Masses 1, 4 and 5 with charges 3, 1 and 1 in a 2D trap, at coupling 0.2

In the 2D continuum (ħ = 1), with no exchange symmetry imposed,
H = p₁²/2 + p₂²/8 + p₃²/10 + 3r₁²/2 + r₂²/2 + r₃²/2 + 0.6/r₁₂ + 0.6/r₁₃ + 0.2/r₂₃.
Bound the lowest energy E.

Final and intermediate bounds are rounded outwards (lower ones down, upper ones up), with their coefficients rounded in the safe direction. Gaps come from the printed bounds.

1. No repulsion. Dropping the positive repulsion leaves independent oscillators, so E ≥ (√3 + 1/2 + √5/5) ≥ 2.679.

2. Tangents. By convexity in r², g/r ≥ 3g/(2d) − gr²/(2d³):
d = 1.2: 0.6/r₁₂ ≥ 0.75 − 0.348r₁₂²/2
d = 1.2: 0.6/r₁₃ ≥ 0.75 − 0.348r₁₃²/2
d = 1.2: 0.2/r₂₃ ≥ 0.25 − 0.116r₂₃²/2
The potential is then at least 1.75 + Σ Kᵢⱼrᵢ·rⱼ/2, with K = [2.304, 0.348, 0.348; 0.348, 0.536, 0.116; 0.348, 0.116, 0.536].

3. A sum of squares. For symmetric B and the mass matrix M, Σ ‖(∇ⱼ + (Br)ⱼ)ψ‖²/(2mⱼ) ≥ 0 says that the kinetic energy plus r·BM⁻¹Br/2 is at least Σ Bᵢᵢ/mᵢ. B = [1.5, 0.19, 0.19; 0.19, 1.38, 0.12; 0.19, 0.12, 1.53] leaves
K − BM⁻¹B = [0.037755, −0.00711, −0.00084; −0.00711, 0.02092, 0.00178; −0.00084, 0.00178, 0.02812],
which is diagonally dominant, hence nonnegative. Dropping it, E ≥ 1.75 + (1.5 + 1.38/4 + 1.53/5) = 3.901.

4. A Gaussian trial state. In exp(−r·Cr/20), ⟨pᵢ²⟩ = Cᵢᵢ/10, and each Cartesian component has the covariance 5C⁻¹. A component of rᵢⱼ has the variance σ² = 5(C⁻¹ᵢᵢ + C⁻¹ⱼⱼ − 2C⁻¹ᵢⱼ), and ⟨1/rᵢⱼ⟩ = √(π/2)/σ. Take C = [15, 2, 3; 2, 12, 2; 3, 2, 13], whose leading minors are 15, 176, 2144, with C⁻¹ = [152, −20, −32; −20, 186, −24; −32, −24, 176]/2144.
Kinetic energy: 0.05(15 + 12/4 + 13/5) = 1.03
Trap: 5(3·152 + 186 + 176)/2144 ≤ 1.9077
Repulsion: √(214.4π)·(0.6/√378 + 0.6/√392 + 0.2/√410) ≤ 1.8438
So E ≤ 1.03 + 1.9077 + 1.8438 ≤ 4.782.

Result: 3.901 ≤ E ≤ 4.782. The gap is 41.9% of the trial energy's rise above step 1, 2.103.

Second case. With no exchange symmetry imposed,
H = p₁²/2 + p₂²/8 + p₃²/10 + 3r₁²/2 + r₂²/2 + r₃²/2 + 1.5/r₁₂ + 1.5/r₁₃ + 0.5/r₂₃.

1. No repulsion. As in the last case.

2. Tangents. By convexity in r², g/r ≥ 3g/(2d) − gr²/(2d³):
d = 1.5: 1.5/r₁₂ ≥ 1.5 − 0.445r₁₂²/2
d = 1.4: 1.5/r₁₃ ≥ 1.6071 − 0.547r₁₃²/2
d = 1.5: 0.5/r₂₃ ≥ 0.5 − 0.149r₂₃²/2
The potential is then at least 3.6071 + Σ Kᵢⱼrᵢ·rⱼ/2, with K = [2.008, 0.445, 0.547; 0.445, 0.406, 0.149; 0.547, 0.149, 0.304].

3. A sum of squares. B = [1.4, 0.26, 0.34; 0.26, 1.15, 0.13; 0.34, 0.13, 0.95] leaves
K − BM⁻¹B = [0.00798, −0.00259, −0.00205; −0.00259, 0.004395, −0.001475; −0.00205, −0.001475, 0.003675],
which is diagonally dominant, hence nonnegative. Dropping it, E ≥ 3.6071 + (1.4 + 1.15/4 + 0.95/5) ≥ 5.484.

4. A Gaussian trial state. Take C = [14, 3, 4; 3, 8, 2; 4, 2, 8], whose leading minors are 14, 103, 688, with C⁻¹ = [60, −16, −26; −16, 96, −16; −26, −16, 103]/688.
Kinetic energy: 0.05(14 + 8/4 + 8/5) = 0.88
Trap: 5(3·60 + 96 + 103)/688 ≤ 2.7544
Repulsion: √(68.8π)·(1.5/√188 + 1.5/√215 + 0.5/√231) ≤ 3.5960
So E ≤ 0.88 + 2.7544 + 3.5960 ≤ 7.231.

Result: 5.484 ≤ E ≤ 7.231. The gap is 38.4% of the trial energy's rise above step 1, 4.552.

Third case. With no exchange symmetry imposed,
H = p₁²/2 + p₂²/8 + p₃²/10 + 3r₁²/2 + r₂²/2 + r₃²/2 + 3/r₁₂ + 3/r₁₃ + 1/r₂₃.

1. No repulsion. As in the last case.

2. Tangents. By convexity in r², g/r ≥ 3g/(2d) − gr²/(2d³):
d = 1.8: 3/r₁₂ ≥ 2.5 − 0.515r₁₂²/2
d = 1.8: 3/r₁₃ ≥ 2.5 − 0.515r₁₃²/2
d = 1.8: 1/r₂₃ ≥ 0.8333 − 0.172r₂₃²/2
The potential is then at least 5.8333 + Σ Kᵢⱼrᵢ·rⱼ/2, with K = [1.97, 0.515, 0.515; 0.515, 0.313, 0.172; 0.515, 0.172, 0.313].

3. A sum of squares. B = [1.38, 0.31, 0.32; 0.31, 0.9, 0.17; 0.32, 0.17, 0.99] leaves
K − BM⁻¹B = [0.021095, 0.00657, −0.003135; 0.00657, 0.00862, 0.00089; −0.003135, 0.00089, 0.007355],
which is diagonally dominant, hence nonnegative. Dropping it, E ≥ 5.8333 + (1.38 + 0.9/4 + 0.99/5) ≥ 7.636.

4. A Gaussian trial state. Take C = [13, 4, 4; 4, 6, 1; 4, 1, 6], whose leading minors are 13, 62, 295, with C⁻¹ = [35, −20, −20; −20, 62, 3; −20, 3, 62]/295.
Kinetic energy: 0.05(13 + 6/4 + 6/5) = 0.785
Trap: 5(3·35 + 62 + 62)/295 ≤ 3.8814
Repulsion: √(29.5π)·(3/√137 + 3/√137 + 1/√118) ≤ 5.8212
So E ≤ 0.785 + 3.8814 + 5.8212 ≤ 10.488.

Result: 7.636 ≤ E ≤ 10.488. The gap is 36.5% of the trial energy's rise above step 1, 7.809.